The low levels of HeH₇⁸⁺ as a centred hexagonal pyramid

Nucleus 1 (charge 2) is at (0,0,0); nuclei 2–7 (charge 1) are at height z = 0, 2.5 from the z axis, at azimuths 0°, 60°, …, 300°; nucleus 8 (charge 1) is at (0,0,3). They are held fixed. An electron in ℝ³, at distances r₁, …, r₈ from them, has H = −½Δ − 2/r₁ − 1/r₂ − … − 1/r₈ in atomic units. Which levels lie below −2.645, and in what order?

Bounds are rounded outwards (lower ones down, upper ones up). Gaps come from the printed bounds.

The point group C₆v makes the sites within {2–7} equivalent. Its 6 symmetry sectors are named here by a function that belongs to each, about the centroid, (s) being the invariant one and φ the azimuth; (x,y) and (xy) are 2-fold. The second level of (s) is called 2(s). One s orbital on each of the 8 sites spans 3×(s), (x,y), (xy) and (cos 3φ), and the 24 p orbitals span 4×(s), 5×(x,y), 3×(xy), 2×(cos 3φ), (sin 3φ) and (sin 6φ).

The table gives the distances Rᵢⱼ and, from their unrounded values, the potential of the other charges Zⱼ and ⟨H⟩ (rounded up) in each nucleus's own 1s orbital.
site | to 1 | to 2 | to 3 | to 4 | to 5 | to 6 | to 7 | to 8 | Σ Zⱼ/Rᵢⱼ | 1s energy
1 | 0 | 2.5 | 2.5 | 2.5 | 2.5 | 2.5 | 2.5 | 3 | 2.73 | −4.73
2 | 2.5 | 0 | 2.5 | 4.33 | 5 | 4.33 | 2.5 | 3.91 | 2.52 | −2.97
8 | 3 | 3.91 | 3.91 | 3.91 | 3.91 | 3.91 | 3.91 | 0 | 2.20 | −2.69

By Birman–Schwinger, the levels below −(2.3)²/2 are as many as the eigenvalues above 2.3 of Σ ZᵢPᵢₙ/n, where Zᵢ is site i's charge and Pᵢₙ projects on its shell n of Sturmians (hydrogen orbitals with exponent 2.3) in the inner product of −½Δ + 2.645. Past shell N, replacing 1/n by 0 can only lower that count, and by 1/(N+1) only raise it. The larger count is finite once 9/(N+1) < 2.3, from N = 3 on. Interval arithmetic gives these numbers of levels in each sector, and of states in all:
N | (s) | (x,y) | (xy) | others | states | time
2 | ≥0 | ≥0 | ≥0 | ≥0 | ≥0 | 10 ms
3 | 1–20 | 0–17 | 0–13 | 0–13 | 1–93 | 50 ms
4 | 1–5 | 0–3 | 0–1 | 0–1 | 1–14 | 50 ms
6 | 3–4 | 1 | 0–1 | 0–1 | 5–9 | 90 ms
8 | 3 | 1 | 1 | 0 | 7 | 0.2 s
So exactly 7 states, not counting spin, lie below −2.645.

Moving the exponent from 2.3 until a count changes encloses each level E.
level | N=4 (0.2 s) | N=8 (0.3 s) | N=13 (3.3 s) | functions | last gap/(−E)
1(s) | [−5.84, −3.49] | [−4.85, −4.59] | [−4.765, −4.699] | 695 | 1%
2(s) | [−3.80, −2.21] | [−3.26, −3.11] | [−3.212, −3.178] | 695 | 1%
3(s) | [−3.44, −2.02] | [−3.010, −2.978] | [−3.0015, −2.9965] | 695 | 0.2%
1(x,y) | [−3.71, −2.36] | [−3.313, −3.272] | [−3.3014, −3.2933] | 1095 | 0.2%
1(xy) | [−3.52, −1.73] | [−2.85, −2.74] | [−2.820, −2.803] | 1083 | 0.6%
Of 7 pairs of levels in different sectors, these columns order 0, 7 and 7. N = 13 proves 1(s) < 1(x,y) < 2(s) < 3(s) < 1(xy). For the ground level, the first table's −4.73 is a better ceiling.

The first excitation, to 1(x,y), costs between 1.42 and 1.48.

With all lengths times 0.5, N = 13 gives 1(s) in [−7.445, −7.429], 1(x,y) in [−5.3388, −5.3336], 2(s) in [−4.8116, −4.8067], 3(s) in [−4.493, −4.473] and 1(xy) in [−3.9588, −3.9511]. So these levels have the same order at both sizes.